Weighted clusters for the mixed-field Ising antiferromagnet on a bond-depleted pyrochlore lattice, J = (0.3, 0.5, 1, 0.8), g = 2, h = 0.8

Spins 1/2 with Pauli matrices X, Y, Z sit on an infinite pyrochlore lattice with 1/3 of its bonds removed. Its 3D cell has four sites (A1, A2, B, C), and A2(1,0,0) is A2 shifted by (1,0,0) cells. Each cell's eight bonds form four symmetry classes:
class 1, J₁ = 0.3: A1–A2, A1–A2(1,0,0) (making chains)
class 2, J₂ = 0.5: A1–C, A2–C(0,0,1) (making three-site paths)
class 3, J₃ = 1: A1–B(0,1,0), A2–B (making three-site paths)
class 4, J₄ = 0.8: A1–B, A2–B(−1,1,0) (making three-site paths)
H = Σ J ZᵢZⱼ − h Σ Xᵢ − g Σ Zᵢ counts each bond once, with g = 2 and h = 0.8. Bound the ground-state energy per site, e.

Bounds are rounded outwards (lower ones down, upper ones up). Gaps and percentages come from the printed numbers.

Let z₁, z₂, z₃, z₄ be the means of ⟨ZZ⟩ over each class, x(A), x(B), x(C) those of ⟨X⟩ over each letter's sites and m(A), m(B), m(C) those of ⟨Z⟩ over each letter's sites. Then e = 0.15 z₁ + 0.25 z₂ + 0.5 z₃ + 0.4 z₄ − 0.4 x(A) − 0.2 x(B) − 0.2 x(C) − m(A) − 0.5 m(B) − 0.5 m(C). A site's X term anticommutes with its half of its bonds plus its Z term, of norm 3.45 at an A site, 3.8 at a B site and 2.5 at a C site. Their squares add, so e ≥ −(1/2)√(0.8² + 3.45²) − (1/4)√(0.8² + 3.8²) − (1/4)√(0.8² + 2.5²) ≥ −3.3979.

Any state bounds e from above. These repeat a unit along the given cell vectors, perhaps with commuting or disjoint gates on top, so that interval arithmetic can evaluate them on the infinite lattice.
optimized unit | repeated by | e ≤
four unentangled spins | (1,0,0) (0,1,0) (0,0,1) | −1.6772
four spins with 8 commuting gates exp(−iθSᶻSᶻ), one a bond, in local axes | (1,0,0) (0,1,0) (0,0,1) | −1.6810
one 16-site cluster | (1,0,1) (1,−1,−1) (0,2,0) | −1.6803
one 16-site cluster joined by two 4-site, two 3-site and one 2-site gate | (1,0,1) (1,−2,−1) (0,1,−1) | −1.6814

For Anderson's cluster bound, spread one cell's total couplings, 0.6 for z₁, 1 for z₂, 2 for z₃, 1.6 for z₄, −1.6 for x(A), −0.8 for x(B), −0.8 for x(C), −4 for m(A), −2 for m(B) and −2 for m(C), over the matching terms in a cluster, to make an operator W. Averaged over its symmetry copies, ⟨W⟩ = 4e in the ground state, so e ≥ λ/4 for its lowest eigenvalue λ. The weights can be tuned, and other terms added with weights that cancel over equivalent places, since neither changes that average. These are five of 35 clusters tried with tuned weights, each the best trade-off of bound and simplicity in its size range, except III, picked as a weaker contrast:
I, a class-1 bond with four of its seven neighbours: A1, A2, B, C(0,0,1), B(−1,1,0), B(0,1,0)
II, A1 with its five neighbours and two further sites: A1, A2, B, A2(1,0,0), B(0,1,0), C, A2(0,1,0), A1(0,1,0)
III, B with two of its four neighbours and five further sites: B, A2, A1(0,−1,0), A1(−1,0,0), A2(0,−1,0), B(−1,0,0), C(0,−1,0), C(0,0,1)
IV, B with its four neighbours and six further sites: B, A1, A2(1,−1,0), A2, A1(0,−1,0), A1(−1,0,0), A2(0,−1,0), B(0,−1,0), B(−1,1,0), C(0,−1,0), C(0,0,1)
V, B with its four neighbours and seven further sites: B, A2, A1(0,−1,0), A1(−1,0,0), A2(0,−1,0), B(−1,0,0), A1, A2(1,−1,0), B(0,−1,0), B(−1,1,0), C(0,−1,0), C(0,0,1)

The table has certified lower bounds on e, with the number of free weights in brackets. The gap is from a row's best bound to the best trial state's energy, relative to that energy's magnitude, 1.6814.
cluster | sites | bonds by class | equal weights | tuned weights | added pair terms | added three-site terms | gap | seconds
I | 6 | 1+1+2+2 | −1.7536 | −1.6851 (8) | −1.6847 (21) | −1.6847 (35) | 0.20% | 0.3
II | 8 | 3+1+3+3 | −1.9007 | −1.6824 (16) | −1.6822 (47) | not run | 0.048% | 1
III | 8 | 2+2+2+2 | −1.9360 | −1.7515 (4) | none free | none free | 4.2% | 0.1
IV | 11 | 4+2+4+4 | −1.9045 | −1.6820 (9) | −1.6819 (25) | not run | 0.030% | 4
V | 12 | 4+2+4+6 | −1.8427 | −1.6820 (12) | −1.6819 (42) | not run | 0.030% | 16
On IV, tuned weights close 99.7% of the gap from −1.9045 and added pair terms 0.045%. The 6 sites of I beat the 8 of III by 0.0668.

Number the sites of I from 1 to 6. Each row's terms share its weight evenly.
for | terms | equal weight | mean in a ground state of that W | tuned weight
z₁ | 1–2 | 0.6 | −0.076 | 0.6
z₂ | 2–4 | 1 | −0.148 | 1
z₃ | 1–6 | 1 | −0.667 | 0.47
z₃ | 2–3 | 1 | −0.721 | 1.53
z₄ | 1–3 | 0.8 | 0.036 | 0.88
z₄ | 2–5 | 0.8 | −0.407 | 0.72
x(A) | 1 | −0.8 | 0.328 | −0.5
x(A) | 2 | −0.8 | 0.645 | −1.1
x(B) | 3 | −4/15 | 0.662 | −0.79
x(B) | 5 | −4/15 | 0.584 | 0
x(B) | 6 | −4/15 | 0.735 | −0.01
x(C) | 4 | −0.8 | 0.415 | −0.8
m(A) | 1 | −2 | 0.930 | −1.05
m(A) | 2 | −2 | −0.084 | −2.95
m(B) | 3 | −2/3 | 0.065 | −0.98
m(B) | 5 | −2/3 | 0.625 | −0.63
m(B) | 6 | −2/3 | −0.660 | −0.39
m(C) | 4 | −2 | 0.894 | −2
Equal weights let m(A) be −0.084 on site 2 but 0.930 on the equivalent site 1. Tuning gives these two terms the weights −3.0 and −1.1, and both means become 0.919 in a mixture of the tuned W's lowest states. With these rounded weights, interval Cholesky factorization proves W ≥ −6.7406, so e ≥ −1.6852. The table's −1.6851 comes from a separate certificate, with the weights tuned to seven decimals.

The best lower bound is the table's entry for IV with added pair terms, whose certificate isn't printed. So −1.6819 ≤ e ≤ −1.6814. Diagonalizing 16 sites with periods (1,0,1) (1,−1,−1) (0,2,0) gives an uncertified −1.6816.

Retuning cluster IV, without added terms, at other values of h gives these bounds, beside some of its uncertified means:
h | e ≥ | x(A) | x(B) | x(C)
0.2 | −1.5118 | 0.07 | 0.13 | 0.20
0.4 | −1.5467 | 0.15 | 0.25 | 0.37
0.6 | −1.6037 | 0.23 | 0.39 | 0.51
1 | −1.7822 | 0.44 | 0.68 | 0.67
1.2 | −1.9053 | 0.59 | 0.81 | 0.71
1.6 | −2.2049 | 0.79 | 0.90 | 0.75
Used as a trial state at another h, the original ground state has energy e + (−0.5 x(A) − 0.25 x(B) − 0.25 x(C))(h − 0.8), which can't be below that row's bound. Since e ≤ −1.6814, h = 1 gives 0.5 x(A) + 0.25 x(B) + 0.25 x(C) ≤ (−1.7822 + 1.6814)/(−0.2) ≤ 0.504 and h = 0.6 gives 0.5 x(A) + 0.25 x(B) + 0.25 x(C) ≥ (−1.6037 + 1.6814)/0.2 ≥ 0.388.